Lowest energy at 5/2 flux quanta per cell in a rectangular lattice with plane group pg

A spinless charge in the infinite plane has H = (−i∇ − A)² + V, with

V = −0.1 C₁ − 0.1 C₂ + 0.05 C₃
C₁ = cos x
C₂ = sin x sin y
C₃ = sin 2x cos y

The coordinates are the phases bᵢ·r of the cell's reciprocal basis, so ∇² = ∂x² + 1.5∂y², with energies in units of ħ²b₁²/2m. Reciprocal vectors G = (h, j) have integer entries, and |G|² = h² + 1.5j². Lengths are in units of 1/b₁. The field B = curl A is uniform, and B times the cell's area is 2π × 5/2. Bound the bottom E₀ of the spectrum.

Bounds are rounded outwards (lower ones down, upper ones up) unless marked ≈, and the factors exp(−X/2) and √(1 − exp(−X)) below are rounded up. Percentages come from the printed numbers.

The cell's area is 4π²/√1.5, so B ≈ 0.487310501, and without V the Landau levels are (2n + 1)B. Term by term V ≥ −(0.1×1 + 0.1×1 + 0.05×1) = −0.25, and subdividing the cell proves V ≥ v = −0.158. Hence E₀ ≥ B + v ≥ 0.3293. By the diamagnetic inequality, E₀ is also at least its value with no field, which plane waves put above −0.0061. To mix the two, let K = (−i∇ − A)² ≥ B and write H = 0.9K + (0.1K + V). The bracket is at least the bottom of −0.1∇² + V, which plane waves put above −0.0463. So E₀ ≥ 0.9B − 0.0463 ≥ 0.3922, better than either.

Let P project on the lowest Landau level. It turns a wave exp(iG·r) into exp(−X/2) times a unitary, with X = |G|²/2B. These are the waves of V and V²:

wave | G² | sum of coefficients' sizes ≤ | X | exp(−X/2) ≤
C₁ | 1 | 1 | 1.026 | 0.599
C₂ | 2.5 | 1 | 2.565 | 0.278
C₃ | 5.5 | 1 | 5.64 | 0.060
C₄ = sin x cos y | 2.5 | 1 | 2.565 | 0.278
C₅ = cos 2x | 4 | 1 | 4.10 | 0.129
C₆ = sin 2x sin y | 5.5 | 1 | 5.64 | 0.060
C₇ = cos 2y | 6 | 1 | 6.156 | 0.047
C₈ = cos x sin 2y | 7 | 1 | 7.18 | 0.028
C₉ = cos 2x cos 2y | 10 | 1 | 10.3 | 0.006
C₁₀ = sin 3x cos y | 10.5 | 1 | 10.8 | 0.005
C₁₁ = cos 3x sin 2y | 15 | 1 | 15.4 | 0.001
C₁₂ = cos 4x | 16 | 1 | 16.4 | 0.001
C₁₃ = cos 4x cos 2y | 22 | 1 | 22.6 | 0.001

So ‖PVP‖ ≤ 0.1×0.599 + 0.1×0.278 + 0.05×0.06 = 0.0907. Each wave leaks out of the level with amplitude √(1 − exp(−X)), so the squared coupling to higher levels is at most (0.1×0.801 + 0.1×0.961 + 0.05×0.999)² ≤ 0.0512. It's also at most ‖PV²P‖, and
V² = 0.008125 − 0.005 C₄ + 0.0025 C₅ + 0.01 C₆ − 0.001875 C₇ − 0.0025 C₈ + 0.0025 C₉ − 0.005 C₁₀ + 0.0025 C₁₁ − 0.000625 C₁₂ − 0.000625 C₁₃
makes that at most 0.008125 + 0.005×0.278 + 0.0025×0.129 + 0.01×0.06 + 0.001875×0.047 + 0.0025×0.028 + 0.0025×0.006 + 0.005×0.005 + 0.0025×0.001 + 0.000625×0.001 + 0.000625×0.001 ≤ 0.0107. The two blocks of H are at least B − 0.0907 ≥ 0.39661 and 3B + v ≥ 1.30393. The 2×2 matrix with that diagonal and squared coupling 0.0107 gives E₀ ≥ 0.3849, which is no improvement. From above, the level's Gaussian state damps each wave by exp(−X). Centred at (0, 0)π, where C₁ ≈ 1.00, C₂ ≈ 0 and C₃ ≈ 0, it gives E₀ ≤ 0.4515.

The unitaries for (1, 0) and (0, 1) commute up to exp(±2πi × 2/5), so they reduce to 5×5 clock and shift matrices, times phases exp(iθ₁) and exp(iθ₂). Now let P keep N levels. At each θ, Ritz's method gives an upper bound. Any E < (2N + 1)B + v is a lower one if no eigenvalue falls below it on subtracting [PV²P − (PVP)²]/[(2N + 1)B + v − E] (Schur). The best state's energy is stationary in θ, so a grid of half-spacing δ misses it by at most ½Σ|V(G)|(|h| + |j|)²δ² ≈ 0.475δ², an allowance that the lower bounds include.

N | (2N + 1)B + v | E₀ ≥ | E₀ ≤ | width/(B − E₀) | allowance for θ | time
1 | 1.30 | 0.4190 | 0.4243 | 8.2% | 6.4×10⁻⁵ | 1.0 s
2 | 2.28 | 0.4215 | 0.4238 | 3.5% | 6.4×10⁻⁵ | 1.0 s
4 | 4.23 | 0.42227 | 0.42275 | 0.74% | 7.1×10⁻⁶ | 3.5 s
8 | 8.13 | 0.422346 | 0.422371 | 0.038% | 7.1×10⁻⁶ | 8.8 s
20 | 19.82 | 0.4223488 | 0.4223561 | 0.011% | 7.1×10⁻⁶ | 33 s

So 0.4223488 ≤ E₀ ≤ 0.4223561, and the lattice lowers the energy by between 0.0649544 and 0.0649618. The lowest level's upper bound alone finds 97% of the proved 0.0649544. At other fields:

flux quanta | B | E₀ | B − E₀
0 | 0 | [−0.0061, −0.0060] | [0.0060, 0.0061]
2 | 0.38985 | [0.3312, 0.3313] | [0.0585, 0.0587]
5/2 | 0.487310501 | [0.4223488, 0.4223561] | [0.0649544, 0.0649618]
6 | 1.16955 | [1.0767, 1.0769] | [0.0926, 0.0929]